Raising a lower bound with T1 and T2 operators, a few at a time: 6 electrons in 5 orbitals of the molecule CC1CCO1 with its C1–C2 bond stretched to 3.85 Å

The molecule C₄H₈O (SMILES CC1CCO1, with its heavy atoms numbered from the left), with its C1–C2 bond stretched from 1.52 to 3.85 Å. Bond lengths in Å: C1–H8 1.09. We keep 6 electrons in 5 atom-centred combinations of RHF/6-31G* orbitals, and freeze the other 34. They are 1 = sp(C1→H8), 2 = s(H8), 3 = sp(C1→C2), 4 = sp(C2→C1), 5 = p(O).

Let a_p and b_p remove an up and a down electron from orbital p, and E_pq = a_p†a_q + b_p†b_q. Then H = Σ h_pq E_pq + ½ Σ (pq|rs) (E_pq E_rs − δ_qr E_ps) is defined by these rounded integrals, with h_pq = h_qp and (pq|rs) = (qp|rs) = (rs|pq). Any others are set to zero. That can drop small repulsion integrals. With that and the rounding, this H is only a model of the active space. Energies are in millihartree.
h11 = −1868, h22 = −1553, h33 = −1685, h44 = −1493, h55 = −1875, h12 = −431, h13 = −77, h14 = 1, h15 = 2, h23 = 17, h24 = −3, h25 = −1, h34 = 4, h35 = 6, h45 = 77
(11|11) = 798, (11|22) = 496, (11|33) = 542, (11|44) = 153, (11|55) = 114, (22|22) = 816, (22|33) = 342, (22|44) = 132, (22|55) = 106, (33|33) = 542, (33|44) = 182, (33|55) = 133, (44|44) = 589, (44|55) = 313, (55|55) = 771
(12|12) = 14, (13|13) = 52, (23|23) = 6, (34|34) = 4, (45|45) = 3
(11|12) = 8, (11|13) = 8, (11|24) = −2, (11|34) = −15, (11|35) = −7, (11|45) = 3, (22|12) = 24, (22|14) = 2, (22|23) = −26, (22|24) = −5, (22|34) = −4, (22|35) = −3, (22|45) = 2, (33|12) = −10, (33|13) = 18, (33|23) = 12, (33|34) = −8, (33|35) = −5, (33|45) = 3, (44|13) = 7, (44|23) = 5, (44|34) = −14, (44|45) = 4, (55|13) = 4, (55|23) = 2, (55|34) = −11, (55|35) = −5, (55|45) = 3
(12|23) = −3, (13|14) = −4

E₀ is the lowest energy of this finite-basis H for N↑ = 3 up and N↓ = 3 down electrons. Write u_p = a_p†a_p and d_p = b_p†b_p for the occupations. ⟨H⟩ is linear in the moments, the expectation values of normal-ordered products, which make up the reduced density matrices (RDMs). As H is real, we can take the state to be real, so that a product and its adjoint have the same moment. We also average every state over exchanging up and down, so that ⟨d1⟩ = ⟨u1⟩ and so on. Minimizing ⟨H⟩ over all values of the moments that meet a chosen set of necessary conditions is a semidefinite program, and gives a lower bound (the variational 2-RDM method, or bootstrap).

The N-representability conditions that we impose are:
- Sum rules: ⟨(N↑ − 3)X⟩ = ⟨(N↓ − 3)X⟩ = 0, where X is 1, a_p†a_q or b_p†b_q.
- The square O†O has ⟨O†O⟩ ≥ 0 for every real combination O of the operators in a chosen basis, so that their moment matrix ⟨A†B⟩ is positive semidefinite. It has a block for each way of changing N↑ and N↓, up to exchanging them: a†a (with b†b and 1), a†b, aa, ba, a†a†, a†b†, a and a†. Complete blocks give the P (pair), Q (hole pair) and G (particle–hole) conditions.

For a cubic operator O, the three-body terms cancel in the anticommutator {O†, O} = O†O + OO†, which we take as its square. So ⟨{O†, O}⟩ ≥ 0 is one more condition on the same moments (Erdahl). Cubic operators in the basis get blocks of their own, with entries ⟨{A†, B}⟩. The blocks are a†aa (with b†ba) and b†aa, which if complete give the T2 condition, and aaa and baa, which give T1. As in the T2′ condition, block a†aa can also take linear operators L′ and L″, through ⟨(O + L′)†(O + L′) + (O + L″)(O + L″)†⟩ ≥ 0.

This H is small enough to diagonalize, so we do that first. To make a trial state, we take the main kets of the exact lowest state, and optimize and round their amplitudes. This trial state, which we don't normalize, gives an upper bound. In its kets, pq creates the singlet pair a_p†b_q† + a_q†b_p†, and pp creates a_p†b_p†.
ψ = 500|12 34 55⟩ + 465|11 34 55⟩ + 355|22 34 55⟩ + 139|12 35 44⟩ + 130|11 44 55⟩ + 128|11 35 44⟩ + 122|12 33 55⟩ + 115|12 44 55⟩ + 110|11 33 55⟩ + 99|22 35 44⟩ + 95|22 33 55⟩ + 70|22 44 55⟩ − 50|12 33 45⟩ − 49|11 24 55⟩ − 44|11 33 45⟩ − 40|22 33 45⟩ + 31|14 22 55⟩ + 24|13 24 55⟩ − 21|24 33 55⟩ − 14|11 25 44⟩ + 9|12 33 44⟩ + 9|15 22 44⟩ + 8|11 33 44⟩ − 8|14 33 55⟩ − 8|33 44 55⟩ + 7|13 25 44⟩ + 7|22 33 44⟩ + 6|23 44 55⟩ − 5|11 23 55⟩ − 4|25 33 44⟩ + 3|13 44 55⟩ + 2|11 23 45⟩
Its energy is U ≈ −7182.996, and its correlation energy, counted from the determinant of its most occupied natural orbitals, is 127. The orbitals hold 1.11, 0.89, 1.01, 1.07 and 1.92 electrons. By the gap we mean U minus the lower bound, and by a gain or loss a rise or fall of the lower bound. We also use E₀ to judge our progress and decide when to stop.

We start with every linear and quadratic operator in the basis. The bound is then −7184.503.

At each step we look for single operators or small groups that would rule out the current minimizer, and shortlist them, mainly by cheap estimates that use ψ. We try each candidate by solving again, and keep the one that raises the bound most per operator. Those that we show or work through are picked afterwards: the winner, and a sample that favours large gains and violations. Choices are made before rounding, and ties or very near ties are broken arbitrarily. Gains, losses and computed bounds follow from the rounded gaps, so a very small gain or loss shows as zero. Moments, matrix entries, weights and other diagnostics are each rounded from unrounded values, so they can disagree in the last digits, or show as zero when small. Numbers are computed in floating point unless they are called proved. Proved bounds are rounded outwards, and the windows between them come from the printed numbers, as do percentages. By the minimizer we mean the optimal moments, taken near their analytic centre if they aren't unique.

The dual solution is a certificate: it writes ⟨H⟩ as the bound plus nonnegative terms, such as weighted squares. A term's slack is its value in ψ, so the slacks add up to the gap and show where the bound, or ψ, falls short. In a tight certificate, an operator's square can therefore have a large weight only if the operator nearly annihilates ψ. A certificate's split into squares isn't unique, so squares that we quote in different places can come from different splits. If a square averages to −v at the minimizer, forcing it up to zero should raise the bound by about kv²/2, where k is its stiffness. A new operator often gains more than that, since it allows other squares too. One extra solve gives the stiffness of every square: 1/k = gᵀ(∇²Φ)⁻¹g, where g is the gradient of that average with respect to the independent moments, and Φ = −μ Σ log det is the interior-point solver's barrier, summed over the blocks and scalar inequalities, at the central path's point with μ = gap/200.

Step 1. The gap is 1.507. We try 12 candidates, and show 7.
Terms with most slack, taking at most one from each block: the square of u1 + d1 + 0.57 u2 − 1.64 + … with weight 71 has 0.37; the square of a1†b1 − 0.69 a1†b2 + 0.6 a2†b1 + 0.3 a3†b4 + … with weight 264 has 0.20; the square of b1a1 − 0.53 b3a1 − 0.53 b1a3 − 0.51 b2a1 + … with weight 33 has 0.14.
(a) The minimizer has ⟨u1d3⟩ = 0.267 (0.272 in ψ) and ⟨a1†b3†b1a3⟩ = −0.021 (−0.013 in ψ; coefficient 104 in ⟨H⟩, counting every term with this moment). For A = b3a2a1 and B = b1a3a2,
⟨{A†, A}⟩ = 1 − ⟨u1⟩ − ⟨u2⟩ − ⟨u3⟩ + ⟨u1u2⟩ + ⟨u1d3⟩ + ⟨u2d3⟩ = −0.0001
⟨{A†, B}⟩ = −⟨a1†b3†b1a3⟩ = 0.021, ⟨{B†, B}⟩ = 1 − ⟨u1⟩ − ⟨u2⟩ − ⟨u3⟩ + ⟨u1d2⟩ + ⟨u1d3⟩ + ⟨u2u3⟩ = 0.27
So O = A − 0.1B has ⟨{O†, O}⟩ = −0.0016, against 0.00085 in ψ.
Adding b3a2a1 and b1a3a2 would give the enlarged matrix the lowest eigenvalue −0.0017, whose eigenvector's square has stiffness 410000, which suggests a gain of 0.59. They gain 0.681, and separately they gain 0.007 and 0.000.
(b) The minimizer has ⟨u1d3⟩ = 0.267 (0.272 in ψ). For A = b3a2a1,
⟨{A†, A}⟩ = 1 − ⟨u1⟩ − ⟨u2⟩ − ⟨u3⟩ + ⟨u1u2⟩ + ⟨u1d3⟩ + ⟨u2d3⟩ = −0.00010
So O = A has ⟨{O†, O}⟩ = −0.00010, against 0.00070 in ψ.
Adding b3a2a1 would give eigenvalue −0.00010 and stiffness 610000, so we expect 0.003. It gains 0.007.
(c) The minimizer has ⟨a1†b3†b1a3⟩ = −0.021 (−0.013 in ψ; coefficient 104 in ⟨H⟩) and ⟨u1d3⟩ = 0.267 (0.272 in ψ). For A = b3a2a1, B = b1a3a2 and C = b2a3a1,
⟨{A†, A}⟩ = 1 − ⟨u1⟩ − ⟨u2⟩ − ⟨u3⟩ + ⟨u1u2⟩ + ⟨u1d3⟩ + ⟨u2d3⟩ = −0.0001
⟨{A†, B}⟩ = −⟨a1†b3†b1a3⟩ = 0.0211, ⟨{B†, B}⟩ = 1 − ⟨u1⟩ − ⟨u2⟩ − ⟨u3⟩ + ⟨u1d2⟩ + ⟨u1d3⟩ + ⟨u2u3⟩ = 0.270
⟨{A†, C}⟩ = ⟨a2†b3†b2a3⟩ = 0.0209, ⟨{B†, C}⟩ = ⟨a1†b2†b1a2⟩ = 0.2913, ⟨{C†, C}⟩ = 1 − ⟨u1⟩ − ⟨u2⟩ − ⟨u3⟩ + ⟨u1u3⟩ + ⟨u1d2⟩ + ⟨u2d3⟩ = 0.312
So O = A − 0.6B + 0.5C has ⟨{O†, O}⟩ = −0.0041, against 0.00042 in ψ.
Adding b3a2a1, b2a3a1 and b1a3a2 would give eigenvalue −0.0025 and stiffness 77000, so we expect 0.24. They gain 0.818, and separately they gain 0.007, 0.000 and 0.000.
Gains from other candidates: b1†a2a1, b1†a3a1 and b3†a3a2 → 0.311; b1†a4a1, b3†a4a3 and b3†a5a3 → 0.620; b3a2a1, b1a4a1 and b1a3a2 → 0.728; b2a3a1 and b1a3a2 → 0.332.
We keep b3a2a1 and b1a3a2. To see why b3a2a1 and b1a3a2 go together, note that b3a2a1|13 24 55⟩ = b1a3a2|12 34 55⟩. These kets have amplitudes 24 and 500 in ψ, so they cancel in b3a2a1 − 0.048 b1a3a2. Its square averages to 0.000084 in ψ, against 0.00070 for b3a2a1 alone. The new certificate has b1a3a2 in the square of b3a2a1 − 0.05 b1a3a2, with weight 628, and its cross terms with b1a3a2 supply 67 of the coefficient 104 of ⟨a1†b3†b1a3⟩ in ⟨H⟩.

Step 2. The gap is 0.826. We try 27 candidates, and show 9.
Slack in each block or other part of the certificate, leaving out any that rounds to zero: a†a 0.34, a†b 0.08, ba 0.14, a†a† 0.01, a†b† 0.20, baa 0.06.
Terms with most slack: the square of a1†b1† + 0.45 a1†b2† + 0.45 a2†b1† + 0.3 a3†b3† + … with weight 151 has 0.11; the square of u2 + d2 + 0.35 a1†a2 − 1.14 + … with weight 308 has 0.11; the square of b2a1 − b1a2 + 0.07 b3a1 − 0.07 b1a3 + … with weight 77 has 0.08.
(a) The minimizer has ⟨u1d4⟩ = 0.3071 (0.3043 in ψ) and ⟨d2a1†a4⟩ = −0.0028 (−0.0018 in ψ; coefficient 8 in ⟨H⟩). For A = b4†a2a1, B = b1†a2a1 and C = b3†a3a2,
⟨{A†, A}⟩ = ⟨u4⟩ + ⟨u1u2⟩ − ⟨u1d4⟩ − ⟨u2d4⟩ = 0.0002
⟨{A†, B}⟩ = ⟨a1†a4⟩ − ⟨d1a1†a4⟩ − ⟨d2a1†a4⟩ = 0.0011, ⟨{B†, B}⟩ = ⟨u1⟩ + ⟨u1u2⟩ − ⟨u1d1⟩ − ⟨u1d2⟩ = 0.0012
⟨{A†, C}⟩ = ⟨a1†b3†b4a3⟩ = 0.011, ⟨{B†, C}⟩ = ⟨a1†b3†b1a3⟩ = −0.015, ⟨{C†, C}⟩ = ⟨u3⟩ + ⟨u2u3⟩ − ⟨u2d3⟩ − ⟨u3d3⟩ = 0.45
So O = A − 0.8B − 0.05C has ⟨{O†, O}⟩ = −0.0020, against 0.00081 in ψ.
Adding b1†a2a1, b3†a3a2 and b4†a2a1 would give eigenvalue −0.0012 and stiffness 160000, so we expect 0.12. They gain 0.102, though none of them helps alone.
(b) The minimizer has ⟨u1d3⟩ = 0.2689 (0.2716 in ψ). For A = b3a2a1, B = b1a3a2 and C = b1a4a1,
⟨{A†, A}⟩ = 1 − ⟨u1⟩ − ⟨u2⟩ − ⟨u3⟩ + ⟨u1u2⟩ + ⟨u1d3⟩ + ⟨u2d3⟩ = 0.00078
⟨{A†, B}⟩ = −⟨a1†b3†b1a3⟩ = 0.01451, ⟨{B†, B}⟩ = 1 − ⟨u1⟩ − ⟨u2⟩ − ⟨u3⟩ + ⟨u1d2⟩ + ⟨u1d3⟩ + ⟨u2u3⟩ = 0.272
⟨{A†, C}⟩ = ⟨a1†b4†b2a3⟩ = 0.0026, ⟨{B†, C}⟩ = ⟨a1†a4†a3a2⟩ = 0.119, ⟨{C†, C}⟩ = 1 − 2⟨u1⟩ − ⟨u4⟩ + ⟨u1u4⟩ + ⟨u1d1⟩ + ⟨u1d4⟩ = 0.22
So O = A − 0.06B + 0.02C has ⟨{O†, O}⟩ = −0.000076, against 0.000058 in ψ.
Adding b1a4a1 would give eigenvalue −0.000086 and stiffness 24000000, so we expect 0.089. It gains 0.047.
(c) The minimizer has ⟨u1d4⟩ = 0.3071 (0.3043 in ψ) and ⟨u1u4⟩ = 0.2896 (0.2910 in ψ). For A = b1†a4a1 and B = b2†a4a2,
⟨{A†, A}⟩ = ⟨u1⟩ + ⟨u1u4⟩ − ⟨u1d1⟩ − ⟨u1d4⟩ = 0.27292
⟨{A†, B}⟩ = −⟨a1†b2†b1a2⟩ = −0.28951, ⟨{B†, B}⟩ = ⟨u2⟩ + ⟨u2u4⟩ − ⟨u2d2⟩ − ⟨u2d4⟩ = 0.30664
So O = A + 0.94B has ⟨{O†, O}⟩ = −0.00041, against 0.00045 in ψ.
Adding b1†a4a1 and b2†a4a2 would give eigenvalue −0.00022 and stiffness 880000, so we expect 0.021. They gain 0.025, though neither helps alone.
Gains from other candidates: b2a3a1 → 0.137; b4a4a1 → 0.038; b5a3a2 → 0.024; b2a4a2 → 0.021; b3a4a2 → 0.092; b3a5a2 → 0.023.
We keep b2a3a1, which takes three electrons from sp(C1→H8), s(H8) and sp(C1→C2). Note that b1a3a2|12 34 55⟩ = b2a3a1|12 34 55⟩ and b1a3a2|13 24 55⟩ = −b2a3a1|12 34 55⟩. In ψ, |12 34 55⟩ and |13 24 55⟩ have amplitudes 500 and 24, so they cancel in b1a3a2 − 0.95 b2a3a1. Its square averages to 0.0001 in ψ, against 0.28 for b1a3a2 alone. The new certificate has b2a3a1 in the square of b1a3a2 − 0.95 b2a3a1 − 0.03 b3a2a1, with weight 287.

Step 3. The gap is 0.689. We try 28 candidates, and show 8.
(a) The minimizer has ⟨u1d3⟩ = 0.2705 (0.2716 in ψ). For A = b3a2a1, B = b1a3a2 and C = b1a4a1,
⟨{A†, A}⟩ = 1 − ⟨u1⟩ − ⟨u2⟩ − ⟨u3⟩ + ⟨u1u2⟩ + ⟨u1d3⟩ + ⟨u2d3⟩ = 0.000777
⟨{A†, B}⟩ = −⟨a1†b3†b1a3⟩ = 0.01461, ⟨{B†, B}⟩ = 1 − ⟨u1⟩ − ⟨u2⟩ − ⟨u3⟩ + ⟨u1d2⟩ + ⟨u1d3⟩ + ⟨u2u3⟩ = 0.275
⟨{A†, C}⟩ = ⟨a1†b4†b2a3⟩ = 0.0029, ⟨{B†, C}⟩ = ⟨a1†a4†a3a2⟩ = 0.120, ⟨{C†, C}⟩ = 1 − 2⟨u1⟩ − ⟨u4⟩ + ⟨u1u4⟩ + ⟨u1d1⟩ + ⟨u1d4⟩ = 0.22
So O = A − 0.06B + 0.02C has ⟨{O†, O}⟩ = −0.000070, against 0.000058 in ψ.
Adding b1a4a1 would give eigenvalue −0.00012 and stiffness 19000000, so we expect 0.14. It gains 0.061.
(b) The minimizer has ⟨u1d3⟩ = 0.2705 (0.2716 in ψ) and ⟨a1†b3†b4a3⟩ = 0.013 (0.004 in ψ; coefficient 0 in ⟨H⟩). For A = b3a2a1, B = b1a3a2 and C = b4a3a2,
⟨{A†, A}⟩ = 1 − ⟨u1⟩ − ⟨u2⟩ − ⟨u3⟩ + ⟨u1u2⟩ + ⟨u1d3⟩ + ⟨u2d3⟩ = 0.00078
⟨{A†, B}⟩ = −⟨a1†b3†b1a3⟩ = 0.0146, ⟨{B†, B}⟩ = 1 − ⟨u1⟩ − ⟨u2⟩ − ⟨u3⟩ + ⟨u1d2⟩ + ⟨u1d3⟩ + ⟨u2u3⟩ = 0.27
⟨{A†, C}⟩ = −⟨a1†b3†b4a3⟩ = −0.0134, ⟨{B†, C}⟩ = −⟨a1†a4⟩ + ⟨d2a1†a4⟩ + ⟨d3a1†a4⟩ = 0.00, ⟨{C†, C}⟩ = 1 − ⟨u2⟩ − ⟨u3⟩ − ⟨u4⟩ + ⟨u2u3⟩ + ⟨u2d4⟩ + ⟨u3d4⟩ = 0.44
So O = A − 0.05B + 0.03C has ⟨{O†, O}⟩ = −0.00041, against 0.00027 in ψ.
Adding b4a3a2 would give eigenvalue −0.00052 and stiffness 500000, so we expect 0.068. It gains 0.136.
Gains from other candidates: b1†a2a1, b3†a3a2 and b4†a2a1 → 0.046; b1a3a1, b2a3a2 and b4a3a2 → 0.150; b3a3a1 → 0.116; b1a4a1 and b2a4a2 → 0.090; b3a4a2 → 0.136; b3a5a2 → 0.047.
We keep b4a3a2, which takes three electrons from s(H8), sp(C1→C2) and sp(C2→C1).

Step 4. The gap is 0.553. We try 30 candidates, and show 7.
Slack by part: a†a 0.22, a†b 0.05, ba 0.06, a†a† 0.01, a†b† 0.14, baa 0.07.
(a) The minimizer has ⟨a1†a4⟩ = 0.0019 (0.0014 in ψ; coefficient 4 in ⟨H⟩). For A = b4†a2a1, B = b1†a2a1 and C = b3†a3a2,
⟨{A†, A}⟩ = ⟨u4⟩ + ⟨u1u2⟩ − ⟨u1d4⟩ − ⟨u2d4⟩ = 0.00016
⟨{A†, B}⟩ = ⟨a1†a4⟩ − ⟨d1a1†a4⟩ − ⟨d2a1†a4⟩ = 0.00063, ⟨{B†, B}⟩ = ⟨u1⟩ + ⟨u1u2⟩ − ⟨u1d1⟩ − ⟨u1d2⟩ = 0.0013
⟨{A†, C}⟩ = ⟨a1†b3†b4a3⟩ = 0.005, ⟨{B†, C}⟩ = ⟨a1†b3†b1a3⟩ = −0.015, ⟨{C†, C}⟩ = ⟨u3⟩ + ⟨u2u3⟩ − ⟨u2d3⟩ − ⟨u3d3⟩ = 0.45
So O = A − 0.6B − 0.03C has ⟨{O†, O}⟩ = −0.00056, against 0.00041 in ψ.
Adding b1†a2a1, b3†a3a2 and b4†a2a1 would give eigenvalue −0.00041 and stiffness 160000, so we expect 0.013. They gain 0.015, though none of them helps alone.
(b) The minimizer has ⟨u1d3⟩ = 0.2705 (0.2716 in ψ). For A = b1a3a2, B = b1a3a1, C = b2a3a1 and D = b2a3a2,
⟨{A†, A}⟩ = 1 − ⟨u1⟩ − ⟨u2⟩ − ⟨u3⟩ + ⟨u1d2⟩ + ⟨u1d3⟩ + ⟨u2u3⟩ = 0.2744
⟨{A†, B}⟩ = −⟨a1†a2⟩ + ⟨d1a1†a2⟩ + ⟨u3a1†a2⟩ = 0.0358, ⟨{B†, B}⟩ = 1 − 2⟨u1⟩ − ⟨u3⟩ + ⟨u1u3⟩ + ⟨u1d1⟩ + ⟨u1d3⟩ = 0.2049
⟨{A†, C}⟩ = ⟨a1†b2†b1a2⟩ = 0.2890, ⟨{B†, C}⟩ = −⟨a1†a2⟩ + ⟨d1a1†a2⟩ + ⟨d3a1†a2⟩ = 0.0362, ⟨{C†, C}⟩ = 1 − ⟨u1⟩ − ⟨u2⟩ − ⟨u3⟩ + ⟨u1u3⟩ + ⟨u1d2⟩ + ⟨u2d3⟩ = 0.3044
⟨{A†, D}⟩ = −⟨a1†a2⟩ + ⟨d2a1†a2⟩ + ⟨d3a1†a2⟩ = −0.0297, ⟨{B†, D}⟩ = ⟨a1†b1†b2a2⟩ = 0.2000, ⟨{C†, D}⟩ = −⟨a1†a2⟩ + ⟨u3a1†a2⟩ + ⟨d2a1†a2⟩ = −0.0300, ⟨{D†, D}⟩ = 1 − 2⟨u2⟩ − ⟨u3⟩ + ⟨u2u3⟩ + ⟨u2d2⟩ + ⟨u2d3⟩ = 0.2111
So O = A − 0.8B − 0.8C + 0.74D has ⟨{O†, O}⟩ = −0.0026, against 0.0011 in ψ.
Adding b1a3a1 and b2a3a2 would give eigenvalue −0.0015 and stiffness 9300, so we expect 0.010. They gain 0.014, and separately they gain 0.006 and 0.004.
Gains from other candidates: b1a2a1 and b1a3a1 → 0.056; b5a2a1 → 0.005; b3a3a1 → 0.004; b5a3a1 → 0.012; b1a4a1 → 0.057.
We keep b1a4a1, which takes three electrons from sp(C1→H8) and sp(C2→C1). The new certificate has b1a4a1 in the square of b3a2a1 − 0.61 b1a3a2 + 0.52 b2a3a1 + 0.03 b1a4a1 + …, with weight 401.

Step 5. The gap is 0.496. We try 31 candidates, and show 8.
(a) The minimizer has ⟨a1†a3⟩ = 0.0280 (0.0272 in ψ; coefficient −308 in ⟨H⟩) and ⟨u1a2†a3⟩ = −0.0235 (−0.0222 in ψ; coefficient 0 in ⟨H⟩). For A = b1a2a1, B = b3a2a1 and C = b1a3a1,
⟨{A†, A}⟩ = 1 − 2⟨u1⟩ − ⟨u2⟩ + ⟨u1u2⟩ + ⟨u1d1⟩ + ⟨u1d2⟩ = 0.00175
⟨{A†, B}⟩ = −⟨a1†a3⟩ + ⟨d1a1†a3⟩ + ⟨d2a1†a3⟩ = −0.00074, ⟨{B†, B}⟩ = 1 − ⟨u1⟩ − ⟨u2⟩ − ⟨u3⟩ + ⟨u1u2⟩ + ⟨u1d3⟩ + ⟨u2d3⟩ = 0.0008
⟨{A†, C}⟩ = −⟨a2†a3⟩ + ⟨u1a2†a3⟩ + ⟨d1a2†a3⟩ = −0.0191, ⟨{B†, C}⟩ = ⟨a1†b3†b2a3⟩ = 0.0009, ⟨{C†, C}⟩ = 1 − 2⟨u1⟩ − ⟨u3⟩ + ⟨u1u3⟩ + ⟨u1d1⟩ + ⟨u1d3⟩ = 0.205
So O = A + 0.5B + 0.1C has ⟨{O†, O}⟩ = −0.00047, against 0.00015 in ψ.
Adding b1a2a1 and b1a3a1 would give eigenvalue −0.00065 and stiffness 170000, so we expect 0.036. They gain 0.055, and separately they gain 0.016 and 0.002.
(b) The minimizer has ⟨u1a2†a3⟩ = −0.0235 (−0.0222 in ψ; coefficient 0 in ⟨H⟩). For A = b2a2a1, B = b2a3a1, C = b1a3a2 and D = b4a3a2,
⟨{A†, A}⟩ = 1 − ⟨u1⟩ − 2⟨u2⟩ + ⟨u1u2⟩ + ⟨u1d2⟩ + ⟨u2d2⟩ = 0.00061
⟨{A†, B}⟩ = −⟨a2†a3⟩ + ⟨u1a2†a3⟩ + ⟨d2a2†a3⟩ = −0.01135, ⟨{B†, B}⟩ = 1 − ⟨u1⟩ − ⟨u2⟩ − ⟨u3⟩ + ⟨u1u3⟩ + ⟨u1d2⟩ + ⟨u2d3⟩ = 0.30342
⟨{A†, C}⟩ = −⟨a1†b2†b1a3⟩ = −0.01056, ⟨{B†, C}⟩ = ⟨a1†b2†b1a2⟩ = 0.28893, ⟨{C†, C}⟩ = 1 − ⟨u1⟩ − ⟨u2⟩ − ⟨u3⟩ + ⟨u1d2⟩ + ⟨u1d3⟩ + ⟨u2u3⟩ = 0.27522
⟨{A†, D}⟩ = −⟨a1†b2†b4a3⟩ = −0.0079, ⟨{B†, D}⟩ = ⟨a1†b2†b4a2⟩ = −0.0079, ⟨{C†, D}⟩ = −⟨a1†a4⟩ + ⟨d2a1†a4⟩ + ⟨d3a1†a4⟩ = −0.0033, ⟨{D†, D}⟩ = 1 − ⟨u2⟩ − ⟨u3⟩ − ⟨u4⟩ + ⟨u2u3⟩ + ⟨u2d4⟩ + ⟨u3d4⟩ = 0.44
So O = A + 0.74B − 0.73C + 0.03D has ⟨{O†, O}⟩ = −0.00040, against 0.00039 in ψ.
Adding b2a2a1 would give eigenvalue −0.00023 and stiffness 71000, so we expect 0.002. It gains 0.001.
Gains from other candidates: b2†a3a2 and b4†a2a1 → 0.002; b1a2a1 → 0.016; b4a2a1 → 0.025; b4a2a1 and b3a4a1 → 0.029; b1a3a1 and b2a3a2 → 0.010; b1a3a1, b2a3a2 and b2a4a2 → 0.030.
We keep b1a2a1 and b1a3a1. Note that b1a2a1|11 24 55⟩ = b1a3a1|11 34 55⟩. These kets have amplitudes −49 and 465 in ψ, so they cancel in b1a2a1 + 0.11 b1a3a1. Its square averages to 0.00028 in ψ, against 0.0017 for b1a2a1 alone. The new certificate has b1a3a1 in the square of b1a2a1 + 0.09 b3a2a1 + 0.09 b1a3a1 + 0.04 b2a3a1 + …, with weight 303.

Step 6. The gap is 0.441. We try 30 candidates, and show 7.
add | lowest eigenvector of the enlarged matrix | eigenvalue −v | eigenvector's square in ψ | k | kv²/2 | gain
b1†a2a1, b4†a2a1 | 0.9 b4†a2a1 − 0.4 b1†a2a1 | −0.000049 | 0.00039 | 180000 | <0.001 | 0.000
b2a2a1 | 0.7 b2a2a1 + 0.5 b1a2a1 − 0.4 b3a2a1 + 0.08 b1a3a2 + … | −0.00035 | 0.000093 | 450000 | 0.028 | 0.053
b4a2a1 | 0.7 b1a2a1 + 0.6 b3a2a1 + 0.4 b4a2a1 + 0.07 b1a3a1 + … | −0.00049 | 0.00028 | 250000 | 0.030 | 0.051
b4a2a1, b3a3a2, b2a4a2 | 0.7 b4a2a1 + 0.6 b3a2a1 + 0.3 b1a2a1 + 0.2 b1a4a1 + … | −0.0010 | 0.00022 | 49000 | 0.025 | 0.078
b4a3a1 | b1a2a1 + 0.09 b1a3a1 + 0.04 b2a3a1 − 0.018 b4a3a1 + … | −0.00015 | 0.00011 | 2800000 | 0.032 | 0.038
b3a3a2 | b1a2a1 − 0.2 b3a2a1 + 0.1 b1a3a2 − 0.06 b3a3a2 + … | −0.00013 | 0.00012 | 3900000 | 0.033 | 0.038
b4a4a2 | 0.9 b1a2a1 + 0.3 b3a2a1 − 0.2 b1a3a2 − 0.03 b4a4a2 + … | −0.000051 | 0.000064 | 8600000 | 0.011 | 0.014
We keep b2a2a1, which takes three electrons from sp(C1→H8) and s(H8).

Step 7. The gap is 0.388. We try 31 candidates.
Terms with most slack: the square of u3 + d3 − 0.81 u4 − 0.81 d4 + … with weight 71 has 0.09; the square of b2a2a1 + 0.88 b1a2a1 + 0.33 b3a2a1 + 0.1 b1a3a1 + … with weight 254 has 0.05.
As a check, we then solve for each operator not yet in block baa, with these gains: b4a2a1 → 0.030; b5a2a1 → 0.005; b3a3a1 → 0.019; b4a3a1 → 0.039; b5a3a1 → 0.009; b2a4a1 → 0.009; b3a4a1 → 0.038; b4a4a1 → 0.005; b5a4a1 → 0.002; b1a5a1 → 0.009; b2a5a1 → 0.010; b3a5a1 → 0.010; b4a5a1 → 0.000; b5a5a1 → 0.000; b2a3a2 → 0.002; b3a3a2 → 0.039; b5a3a2 → 0.011; b1a4a2 → 0.012; b2a4a2 → 0.011; b3a4a2 → 0.011; b4a4a2 → 0.020; b5a4a2 → 0.001; b1a5a2 → 0.011; b2a5a2 → 0.007; b3a5a2 → 0.006; b4a5a2 → 0.001; b5a5a2 → 0.000; b1a4a3 → 0.001; b2a4a3 → 0.002; b3a4a3 → 0.005; b4a4a3 → 0.000; b5a4a3 → 0.000; b1a5a3 → 0.000; b2a5a3 → 0.000; b3a5a3 → 0.000; b4a5a3 → 0.000; b5a5a3 → 0.000; b1a5a4 → 0.000; b2a5a4 → 0.000; b3a5a4 → 0.000; b4a5a4 → 0.000; b5a5a4 → 0.000.
The best of these is also the best of our candidates. We keep b4a3a1, which takes three electrons from sp(C1→H8), sp(C1→C2) and sp(C2→C1). The new certificate has b4a3a1 in the square of b1a2a1 + 0.34 b2a2a1 + 0.1 b3a2a1 + 0.1 b1a3a1 − 0.011 b4a3a1 + …, with weight 484, and its cross terms with b4a3a1 supply 1.1 of the coefficient 4 of ⟨a1†a4⟩ in ⟨H⟩.

Step 8. The gap is 0.349. We try 30 candidates, and show 8.
add | eigenvector | −v | in ψ | k | kv²/2 | gain
b4a2a1 | 0.6 b1a2a1 + 0.6 b3a2a1 + 0.4 b4a2a1 + 0.3 b2a2a1 + … | −0.00022 | 0.00013 | 250000 | 0.006 | 0.012
b5a2a1 | 0.6 b1a2a1 − 0.5 b3a2a1 − 0.5 b2a2a1 + 0.1 b5a2a1 + … | −0.000036 | 0.000086 | 3600000 | 0.002 | 0.006
b3a3a1 | 0.9 b3a2a1 + 0.4 b2a2a1 + 0.3 b1a2a1 − 0.1 b3a3a1 + … | −0.000043 | 0.000068 | 3700000 | 0.003 | 0.010
b3a3a1, b5a3a2 | 0.8 b3a2a1 + 0.4 b2a2a1 − 0.4 b3a3a1 + 0.1 b4a3a2 + … | −0.00032 | 0.00021 | 290000 | 0.015 | 0.042
b3a3a2 | 0.8 b3a2a1 − 0.4 b1a3a2 + 0.3 b2a3a1 + 0.2 b3a3a2 + … | −0.000063 | 0.00010 | 1100000 | 0.002 | 0.008
b3a3a2, b3a4a2, b3a5a2 | 0.6 b3a3a2 + 0.5 b3a2a1 + 0.3 b1a3a2 − 0.3 b2a3a1 + … | −0.00091 | 0.00034 | 26000 | 0.011 | 0.024
b5a3a2 | 0.7 b3a2a1 + 0.5 b2a2a1 − 0.4 b1a2a1 + 0.012 b5a3a2 + … | −0.000034 | 0.000077 | 8100000 | 0.005 | 0.008
b3a4a2 | 0.7 b3a2a1 − 0.5 b2a3a1 + 0.5 b1a3a2 − 0.06 b3a4a2 + … | −0.00012 | 0.00011 | 330000 | 0.002 | 0.009
We keep b3a3a1 and b5a3a2.

Step 9. The gap is 0.307. We try 24 candidates, and show 7.
add | eigenvector | −v | in ψ | k | kv²/2 | gain
b4a2a1 | 0.7 b3a2a1 + 0.4 b4a2a1 + 0.4 b1a2a1 + 0.3 b2a2a1 + … | −0.00020 | 0.00013 | 250000 | 0.005 | 0.011
b2a4a1 | 0.7 b2a2a1 + 0.6 b1a2a1 + 0.4 b3a2a1 − 0.012 b2a4a1 + … | −0.000029 | 0.000025 | 24000000 | 0.010 | 0.012
b4a4a1 | 0.9 b3a2a1 − 0.3 b1a3a2 + 0.2 b2a2a1 − 0.015 b4a4a1 + … | −0.0000077 | 0.000029 | 22000000 | 0.001 | 0.002
b1a5a1 | 0.8 b3a2a1 − 0.5 b1a2a1 − 0.3 b1a3a2 + 0.01 b1a5a1 + … | −0.000025 | 0.000022 | 21000000 | 0.007 | 0.010
b2a5a1 | 0.6 b1a2a1 − 0.6 b3a2a1 + 0.4 b2a2a1 − 0.01 b2a5a1 + … | −0.000026 | 0.000028 | 19000000 | 0.006 | 0.011
b3a3a2 | 0.7 b3a3a2 + 0.4 b3a2a1 − 0.3 b1a3a2 + 0.3 b2a3a1 + … | −0.00028 | 0.00042 | 68000 | 0.003 | 0.010
b1a4a2 | 0.8 b2a2a1 + 0.5 b1a2a1 + 0.3 b3a2a1 − 0.011 b1a4a2 + … | −0.000029 | 0.000025 | 23000000 | 0.010 | 0.012
We keep b2a4a1, which takes three electrons from sp(C1→H8), s(H8) and sp(C2→C1).

Step 10. The gap is 0.295. We try 25 candidates, and show 9.
Slack by part: a†a 0.167, a†b 0.016, ba 0.021, a†a† 0.002, a†b† 0.036, baa 0.053.
add | eigenvector | −v | in ψ | k | kv²/2 | gain
b1†a3a2, b2†a3a1, b4†a2a1 | b4†a2a1 − 0.1 b1†a3a2 − 0.09 b2†a3a1 | −0.000077 | 0.00015 | 540000 | 0.002 | 0.002
b5a2a1 | 0.5 b1a2a1 + 0.5 b1a3a2 + 0.5 b3a2a1 + 0.2 b5a2a1 + … | −0.000022 | 0.000044 | 2600000 | 0.001 | 0.003
b1a5a1 | 0.6 b1a2a1 − 0.6 b3a2a1 + 0.4 b2a2a1 − 0.011 b1a5a1 + … | −0.000028 | 0.000022 | 19000000 | 0.007 | 0.011
b2a5a1 | 0.6 b1a2a1 − 0.5 b3a2a1 + 0.5 b2a2a1 − 0.01 b2a5a1 + … | −0.000026 | 0.000024 | 19000000 | 0.006 | 0.010
b2a3a2 | 0.6 b3a2a1 − 0.5 b2a3a2 + 0.5 b1a3a1 − 0.3 b1a3a2 + … | −0.00087 | 0.000072 | 17000 | 0.006 | 0.013
b3a3a2 | 0.7 b3a3a2 + 0.3 b3a2a1 − 0.3 b2a2a1 − 0.3 b1a3a2 + … | −0.00028 | 0.00045 | 61000 | 0.002 | 0.010
b1a4a2 | 0.6 b2a2a1 − 0.4 b1a2a1 + 0.4 b2a4a1 − 0.3 b1a4a2 + … | −0.00014 | 0.000054 | 270000 | 0.003 | 0.007
b1a5a2 | 0.6 b1a2a1 − 0.6 b3a2a1 + 0.4 b2a2a1 − 0.01 b1a5a2 + … | −0.000026 | 0.000022 | 19000000 | 0.006 | 0.010
b2a5a2 | 0.7 b1a2a1 − 0.5 b3a2a1 + 0.4 b2a2a1 − 0.014 b2a5a2 + … | −0.000026 | 0.000023 | 19000000 | 0.006 | 0.010
We keep b2a3a2, which takes three electrons from s(H8) and sp(C1→C2).

In tables, O combines the new operators, and perhaps some already in the basis, so that its square has a negative average at the minimizer.

Steps 11 to 22, showing only what we keep:
step | gap | add | O | ⟨{O†, O}⟩ | in ψ | gain
11 | 0.282 | b1a5a1 | (no short one found with round coefficients and a sizeable violation) | – | – | 0.017
12 | 0.265 | b4a2a1 | b3a2a1 + 0.6 b4a2a1 − 0.05 b2a3a1 + 0.04 b4a3a1 + 0.03 b2a4a1 + 0.03 b4a3a2 | −0.00012 | 0.00024 | 0.013
13 | 0.252 | b4a4a1, b5a4a1, b4a5a1, b5a5a1 | b4a4a1 − 0.3 b4a3a2 + 0.28 b4a5a1 + 0.27 b5a4a1 + 0.08 b5a5a1 − 0.08 b5a3a2 | −0.00058 | 0.0010 | 0.035
14 | 0.217 | b3a3a2 | (no short one found with round coefficients and a sizeable violation) | – | – | 0.021
15 | 0.196 | b3a5a1 | (no short one found with round coefficients and a sizeable violation) | – | – | 0.020
16 | 0.176 | b2a4a2 | (no short one found with round coefficients and a sizeable violation) | – | – | 0.009
17 | 0.167 | b3a4a1 | b3a2a1 + 0.15 b4a3a1 − 0.14 b3a4a1 + 0.05 b5a3a2 − 0.047 b2a3a1 − 0.04 b3a5a1 | −0.000033 | 0.00010 | 0.007
18 | 0.160 | b1a4a2, b1a5a2 | (no short one found with round coefficients and a sizeable violation) | – | – | 0.015
19 | 0.145 | b5a3a1 | (no short one found with round coefficients and a sizeable violation) | – | – | 0.004
20 | 0.141 | b4a4a2 | (no short one found with round coefficients and a sizeable violation) | – | – | 0.004
21 | 0.137 | b4a5a2 | (no short one found with round coefficients and a sizeable violation) | – | – | 0.005
22 | 0.132 | b5a4a2 | (no short one found with round coefficients and a sizeable violation) | – | – | 0.005

With 29 operators added, the bound is −7183.123 and the gap is 0.127. We stop here to keep the program small.

To judge what completing one block would gain, we can add up kv²/2 over the negative eigenvectors that it would have at the last minimizer:
block | lowest eigenvalue | Σ kv²/2 | gain
a†aa | −0.00066 | 0.085 | 0.100
b†aa | −0.00025 | 0.017 | 0.054
aaa | 0 | 0 | 0.000
baa | −0.00027 | 0.008 | 0.030
Completing every cubic block would leave a gap of 0.026.

To see which of the first 18 choices still matter, we take each out of the final basis in turn:
operators | gain when added | loss if removed now
b3a2a1, b1a3a2 | 0.681 | 0.294
b2a3a1 | 0.137 | 0.024
b4a3a2 | 0.136 | 0.041
b1a4a1 | 0.057 | 0.020
b1a2a1, b1a3a1 | 0.055 | 0.080
b2a2a1 | 0.053 | 0.032
b4a3a1 | 0.039 | 0.013
b3a3a1, b5a3a2 | 0.042 | 0.034
b2a4a1 | 0.012 | 0.006
b2a3a2 | 0.013 | 0.009
b1a5a1 | 0.017 | 0.010
b4a2a1 | 0.013 | 0.010
b4a4a1, b5a4a1, b4a5a1, b5a5a1 | 0.035 | 0.050
b3a3a2 | 0.021 | 0.010
b3a5a1 | 0.020 | 0.002
b2a4a2 | 0.009 | 0.019
b3a4a1 | 0.007 | 0.006
b1a4a2, b1a5a2 | 0.015 | 0.015

Call an orbital full if it holds over 1.5 electrons in ψ, empty if under 0.5, and otherwise half-full. This is what the bound loses when a whole class of operators is taken out of the basis, leaving aside the constant and any linear operators:
takes electrons from | puts them into | operators | loss
half-full, half-full, half-full | – | 19 | 1.380
full, half-full, half-full | – | 9 | 0.136
full, full, half-full | – | 1 | 0.033

The sum-of-squares certificate for the conditions that we chose, rounded to rational numbers and verified in exact arithmetic, proves E₀ ≥ −7183.124. These are some of its main squares:
weight | operator | slack
181 | u2 + 0.84 a1†a2 + 0.63 d2 − 0.61 u1 + … | 0.017
511 | b2a2a1 + 0.13 b1a3a2 − 0.12 b3a2a1 − 0.09 b4a4a2 + … | 0.008
494 | b3a2a1 + 0.16 b4a2a1 + 0.15 b1a4a1 − 0.14 b2a4a2 + … | 0.007
249 | b1a3a2 − 0.94 b2a3a1 − 0.15 b4a4a1 + 0.13 b3a3a1 + … | 0.002
109 | b4a4a1 − 0.72 b3a3a1 + 0.28 b5a4a1 + 0.28 b4a5a1 + … | 0.014
32 | b1a3a1 − 0.97 b3a3a2 − 0.91 b2a3a2 + 0.81 b2a4a2 + … | 0.005
Note that b1a3a1|11 34 55⟩ = b2a3a2|22 34 55⟩. These kets have amplitudes 465 and 355 in ψ, so they cancel in b1a3a1 − 1.3 b2a3a2. Its square averages to 0.041 in ψ, against 0.21 for b1a3a1 alone.

With the trial state, we have proved −7183.124 ≤ E₀ ≤ −7182.995, a window of 0.129, or 0.10% of ψ's correlation energy. Our earlier diagonalization gave E₀ ≈ −7183.020, so the lower bound is off by 0.104 and the upper by 0.025.